Exactly solvable pieces for the mixed-spin (3/2, 1/2) Heisenberg model on the bond-decorated honeycomb lattice

Spins 3/2 (A sites) and 1/2 (B sites) sit on the infinite honeycomb lattice with an extra site on every bond. Its 2D cell has five sites (A1, A2, B1 to B3), and B2(−1,0) is B2 shifted by (−1,0) cells. Each cell's six bonds are equivalent, with J = 1: A1–B1, A1–B2(−1,0), A1–B3(0,−1), A2–B1, A2–B2, A2–B3.
H = Σ J Sᵢ·Sⱼ counts each bond once, with ħ = 1. Bound the ground-state energy per site, e.

Decimal bounds are rounded outwards (lower ones down, upper ones up). Gaps and percentages come from the printed numbers.

Let c be the mean of ⟨S·S⟩ over the bonds. There are 6/5 bonds per site, so e = (6/5)c. An operator inequality on a small piece, averaged over its symmetry copies, constrains c in any state. Minimizing e under such constraints gives a lower bound. A piece's sites are numbered as listed, and a sum of spins shares its letter with its quantum number.

Single bonds allow −5/4 ≤ c ≤ 3/4 for spins 1/2 and 3/2, so e ≥ −3/2, with the optimum c = −5/4.

Stars.
(a) On the two-arm star {B1, A1, A2}, K = S₂+S₃ and T = S₁+K give S₁·K = (1/2)T(T+1) − (1/2)K(K+1) − 3/8, with minimum −2 at (K, T) = (3, 5/2) (next −3/2 at (2, 3/2), then −1 at (1, 1/2)). Its two bonds give 2c ≥ −2, which the last optimum's −5/2 violates.
By (a), e = (3/5)(2c) ≥ −6/5, now at c = −1.

Trial states give upper bounds.
Put B1, B2 and B3 down and A1 and A2 up in every cell. Then 6 of 6 bonds are antiparallel, so c = −3/4 and e ≤ −9/10 = −0.9.
On each antiparallel bond, with i up and j down, now apply exp(−2iθ SˣᵢSʸⱼ), and write s = sin θ, u = cos θ. These gates commute, and a partner of spin S shortens a site's mean spin by u^(2S). Summing 2S over a site's partners gives m = 3 (A1, A2) and 6 (B1, B2, B3). With g = uᵐ⁻¹, a gated bond's ⟨S·S⟩ is multiplied by gᵢgⱼ + s(gᵢ + gⱼ):
  c = −(3/4)u⁷ − (3/4)su² − (3/4)su⁵
At s = 0.24, c ≈ −0.9342 and e ≤ −1.1210.
Or isolate the two-arm star {A1, B1, B2(−1,0)}, the two-arm star {B3, A2, A1(0,1)} and the three-arm star {A2(0,1), B1(0,1), B2(0,1), B3(0,1)}, repeated by (1,0) and (1,−2). Rotation-averaged ground states make all other bonds vanish. On {A1, B1, B2(−1,0)}, K = S₂+S₃ and T = S₁+K give S₁·K = (1/2)T(T+1) − (1/2)K(K+1) − 15/8, with minimum −5/2 at (K, T) = (1, 1/2). On {B3, A2, A1(0,1)}, the levels are those of (a). On {A2(0,1), B1(0,1), B2(0,1), B3(0,1)}, K = S₂+S₃+S₄ and T = S₁+K give S₁·K = (1/2)T(T+1) − (1/2)K(K+1) − 15/8, with minimum −15/4 at (K, T) = (3/2, 0). So e ≤ (−5/2 − 2 − 15/4)/10 = −33/40 = −0.825.

Each row keeps the pieces above it, except in the last column. Gaps run from the exact fractions above to the −1.1210 of the gated state, relative to its magnitude.
pieces added | inequalities kept for these pieces (the strongest for each left side) | e ≥ | gap | e ≥ from these and single bonds
single bonds | 2 | −1.5000 | 34% | −1.5000
stars | 1 | −1.2000 | 7.0% | −1.2000

So −1.2000 ≤ e ≤ −1.1210.